A Schur complement for atoms coupled to cavities on a star with three arms

The bonds ⟨ij⟩ are 1–2, 1–3, 1–4. N bosonic excitations hop by −Σ t(bᵢ†bⱼ + bⱼ†bᵢ). On sites 2, 3 and 4 a two-level atom holds at most one, at energy δ, and elsewhere a cavity holds any number, at energy 0. Enclose the lowest eigenvalue E₀ for
  (a) N = 3; t = 1; δ = 1
  (b) N = 3; t = 1; δ = 2

Bounds, including intermediate ones, are rounded outwards (lower ones down, upper ones up). Percentages come from the rounded numbers as printed.

(a) Use the symmetric wavefunction ψ of the N positions, labelled by the sites' occupations. A hop from a site with n bosons then carries a factor n. No off-diagonal element is positive, so by Perron–Frobenius some ground state is nonnegative and has every symmetry. Up to the site permutations (2 3 4) and (2 3), the amplitudes (with their weights) are ψ₁ on 3000 (1), ψ₂ on 2100 (9), ψ₃ on 1110 (18), ψ₄ on 0111 (6). The weight w counts the configurations that share an amplitude, times N!/Π nᵢ!. H is symmetric for the squared norm Σ wψ², and ⟨H⟩ = Σ wψ(Hψ)/Σ wψ². On the amplitudes, H acts as
  (Hψ)₁ = −9ψ₂
  (Hψ)₂ = −ψ₁ + ψ₂ − 4ψ₃
  (Hψ)₃ = −2ψ₂ + 2ψ₃ − ψ₄
  (Hψ)₄ = −3ψ₃ + 3ψ₄

Single out ψ₁, which has the lowest diagonal entry. Call its index a, and write Hₐₖ for the coefficient of ψₖ in (Hψ)ₐ. The block Q of the other amplitudes has no positive off-diagonal element. So for any positive vector u, it exceeds the diagonal matrix of the ratios dₖ = (Qu)ₖ/uₖ by a sum of squares. Eliminating those amplitudes then proves H ≥ E, if E is below every dₖ and Σₖ HₐₖHₖₐ/(dₖ − E) ≤ Hₐₐ − E. With u = (1, …, 1) the ratios are −3, −1, 0, and E = −4.94 passes:
  9/(−3 + 4.94) ≤ 4.6392 ≤ 4.94.

With u = (2, 1, 1) the ratios are −1, −3, 0, and E = −3.55 passes:
  9/(−1 + 3.55) ≤ 3.5295 ≤ 3.55.

For an upper bound, ψ = (13, 5, 2, 1) has Hψ = (−45, −16, −7, −3) and ⟨H⟩ = (−585 − 720 − 252 − 18)/(169 + 225 + 72 + 6) = −1575/472 ≤ −3.3368. Second-order perturbation theory, Hₐₐ − Σₖ HₐₖHₖₐ/(Hₖₖ − Hₐₐ), gives −9, provably too low.

Hence −3.55 ≤ E₀ ≤ −3.3368, a gap of 6.4% of the trial energy's depth below the best unsymmetrized configuration (at 0). Numerically (uncertified) E₀ ≈ −3.3393, so the lower bound has 99% of the slack.

(b) Now
  (Hψ)₁ = −9ψ₂
  (Hψ)₂ = −ψ₁ + 2ψ₂ − 4ψ₃
  (Hψ)₃ = −2ψ₂ + 4ψ₃ − ψ₄
  (Hψ)₄ = −3ψ₃ + 6ψ₄

Single out ψ₁. With u = (1, …, 1) the ratios are −2, 1, 3, and E = −4.26 passes:
  9/(−2 + 4.26) ≤ 3.9824 ≤ 4.26.

With u = (2, 1, 1) the ratios are 0, −1, 3, and E = −3 passes:
  9/(0 + 3) ≤ 3.0000 ≤ 3.

For an upper bound, ψ = (30, 9, 3, 1) has Hψ = (−81, −24, −7, −3) and ⟨H⟩ = (−2430 − 1944 − 378 − 18)/(900 + 729 + 162 + 6) = −1590/599 ≤ −2.6544. Second-order perturbation theory gives −9/2 = −4.5, provably too low.

Hence −3 ≤ E₀ ≤ −2.6544, a gap of 13% of the trial energy's depth below the best unsymmetrized configuration (at 0). Numerically E₀ ≈ −2.6562, so the lower bound has over 99% of the slack.